Klein–Gordon levels of a spinless particle in the soft-core Coulomb potential, from both sides

In the continuum in two dimensions (ħ = c = 1, unit mass), (E − V)²ψ = (1 − ∇²)ψ with V = −1.2/√(r² + 4). Bound the lowest positive E for m = 0, |m| = 1 and |m| = 2. Errors are relative to the binding energy 1 − E.

Bounds are rounded outwards (lower ones down, upper ones up). Errors come from the printed numbers.

In each sector, and for any φ(r), completing a square gives 1 − ∇² ≥ M = 1 + φ′ + (2|m| + 1)φ/r − φ². A solution needs (E − V)² ≥ M somewhere, and V ≤ 0, so E ≥ inf L with L = V + √M. From above, a trial energy E < 1 is at or above the level once ⟨(E − V)²⟩ ≥ 1 + ⟨p²⟩ in some state, so any reduced radial function u gives E ≤ ⟨V⟩ + √(1 + ⟨p²⟩ − ⟨V²⟩ + ⟨V⟩²). From a simple start, and with coefficients from convex optimization, each step adds the term that does best and can be rounded and proved in interval arithmetic, with near ties going to the shorter formula. A few of the others, picked by rank, are compared with it, using unrounded and uncertified optima. The tables give L at a few radii, the lower bound's error, and the time to round and prove it. Errors are measured from the middle of a validated node count's interval.

Take m = 0.
1. With φ = 0.4, M = 0.4/r + 0.84 and L ≥ 0.568, tightest at r ≈ 1.3.
2. Adding r e^(−0.2r) removes 96% of the error. That gain would be 99% as large with e^(−0.5r) and 40% with 1/(5 + r). The constant drops out. With φ = 0.321r e^(−0.2r), M = 1 + 0.642e^(−0.2r) − 0.0642r e^(−0.2r) − 0.103041r²e^(−0.4r) and L ≥ 0.6482, tightest at r ≈ 1.0 and 3.9.
A node count gives 0.651748 < E < 0.651749.
step | L(0.2) | L(0.82) | L(1.8) | L(3.2) | L(6) | error | time
1 | 1.088 | 0.597 | 0.585 | 0.664 | 0.762 | 24% | 10 ms
2 | 0.6682 | 0.6491 | 0.6516 | 0.6499 | 0.6710 | 1.0% | 40 ms
u = √r e^(−0.42r) has ⟨p²⟩ = 0.1764, ⟨V⟩ ≈ −0.4135 and ⟨V²⟩ ≈ 0.1862, so the root is about 1.0776 and E ≤ 0.665 (3.8%). u = √r e^(−0.762√(r² + 9)) has ⟨p²⟩ ≈ 0.179592, ⟨V⟩ ≈ −0.429300 and ⟨V²⟩ ≈ 0.194993, so the root is about 1.081156 and E ≤ 0.65186 (0.032%). The Schrödinger level, near 0.66041 with its rest mass, is too high by about 2.5%.

Take |m| = 1.
1. With φ = 0.5, M = 1.5/r + 0.75 and L ≥ 0.785, tightest at r ≈ 2.9.
2. Adding e^(−0.5r) removes 91% of the error. That gain would be 90% as large with r/√(4 + r²). With φ = 0.56 − 0.49e^(−0.5r), M = 1.68/r + 0.6864 − 1.47e^(−0.5r)/r + 0.7938e^(−0.5r) − 0.2401e^(−r) and L ≥ 0.8066, tightest at r ≈ 2.1 and 6.7.
3. Adding r e^(−2r) removes 84% of the error. That gain would be 89% as large with r/√(4 + r²). With φ = 0.552 − 0.4685e^(−0.5r) − 0.307r e^(−2r), M = 1.656/r + 0.695296 − 1.4055e^(−0.5r)/r + 0.751474e^(−0.5r) − 0.21949225e^(−r) − 1.228e^(−2r) + 0.952928r e^(−2r) − 0.287659r e^(−2.5r) − 0.094249r²e^(−4r) and L ≥ 0.80848, tightest at r ≈ 2.3 and 5.6.
A node count gives 0.80883500 < E < 0.80883502.
step | L(0.9) | L(2.1) | L(3.6) | L(5.7) | L(9) | error | time
1 | 1.007 | 0.796 | 0.789 | 0.808 | 0.827 | 12% | 20 ms
2 | 0.8385 | 0.8068 | 0.8087 | 0.8070 | 0.8079 | 1.2% | 60 ms
3 | 0.80889 | 0.80853 | 0.80884 | 0.80849 | 0.81105 | 0.19% | 0.1 s
u = r^(3/2) e^(−0.46r) has ⟨p²⟩ = 0.2116, ⟨V⟩ ≈ −0.28407 and ⟨V²⟩ ≈ 0.09161, so the root is about 1.09576 and E ≤ 0.8117 (1.5%). u = r^(3/2) e^(−0.578√(r² + 6.25)) has ⟨p²⟩ ≈ 0.22025998, ⟨V⟩ ≈ −0.29168550 and ⟨V²⟩ ≈ 0.09418067, so the root is about 1.10052703 and E ≤ 0.8088416 (0.0034%).

Take |m| = 2. As V ≥ −1.2/r, N = ½ + √(4 − 1.44) ≈ 2.10000 gives E ≥ N/√(N² + 1.44) ≥ 0.868 (28%).
1. With φ = 0.44, M = 2.2/r + 0.8064 and L ≥ 0.8933, tightest at r ≈ 5.7.
2. Adding e^(−0.5r) removes 89% of the error. That gain would be 97% as large with r/√(4 + r²). With φ = 0.436 − 0.3e^(−0.5r), M = 2.18/r + 0.809904 − 1.5e^(−0.5r)/r + 0.4116e^(−0.5r) − 0.09e^(−r) and L ≥ 0.89682, tightest at r ≈ 7.9.
3. Adding r/√(4 + r²) removes 79% of the error. That gain would be 30% as large with e^(−r). With φ = 0.1 − 0.0956e^(−0.5r) + 0.3417r/√(4 + r²), φ′ + 5φ/r = 0.5/r + 0.0478(r − 10)e^(−0.5r)/r + 0.3417(24 + 5r²)/(4 + r²)^(3/2) and L ≥ 0.897162, tightest at r ≈ 3.6, 7.1 and ∞.
A node count gives 0.89725119 < E < 0.89725120.
step | L(2) | L(4.2) | L(6.5) | L(9.7) | L(10) | error | time
1 | 0.9565 | 0.8954 | 0.8935 | 0.8953 | 0.8954 | 3.8% | 20 ms
2 | 0.90360 | 0.89715 | 0.89694 | 0.89700 | 0.89705 | 0.42% | 70 ms
3 | 0.89869 | 0.897186 | 0.897170 | 0.897252 | 0.897269 | 0.087% | 0.2 s
u = r^(5/2) e^(−0.42r) has ⟨p²⟩ = 0.1764, ⟨V⟩ ≈ −0.184669 and ⟨V²⟩ ≈ 0.039263, so the root is about 1.082238 and E ≤ 0.89757 (0.31%). u = r^2.81 e^(−0.468r) has ⟨p²⟩ ≈ 0.17394105, ⟨V⟩ ≈ −0.18408887 and ⟨V²⟩ ≈ 0.03852381, so the root is about 1.08134451 and E ≤ 0.8972557 (0.0044%).

Without the node counts, the best bounds above put the steps from one of these levels to the next between 0.1566 and 0.1607, and between 0.08832 and 0.08878.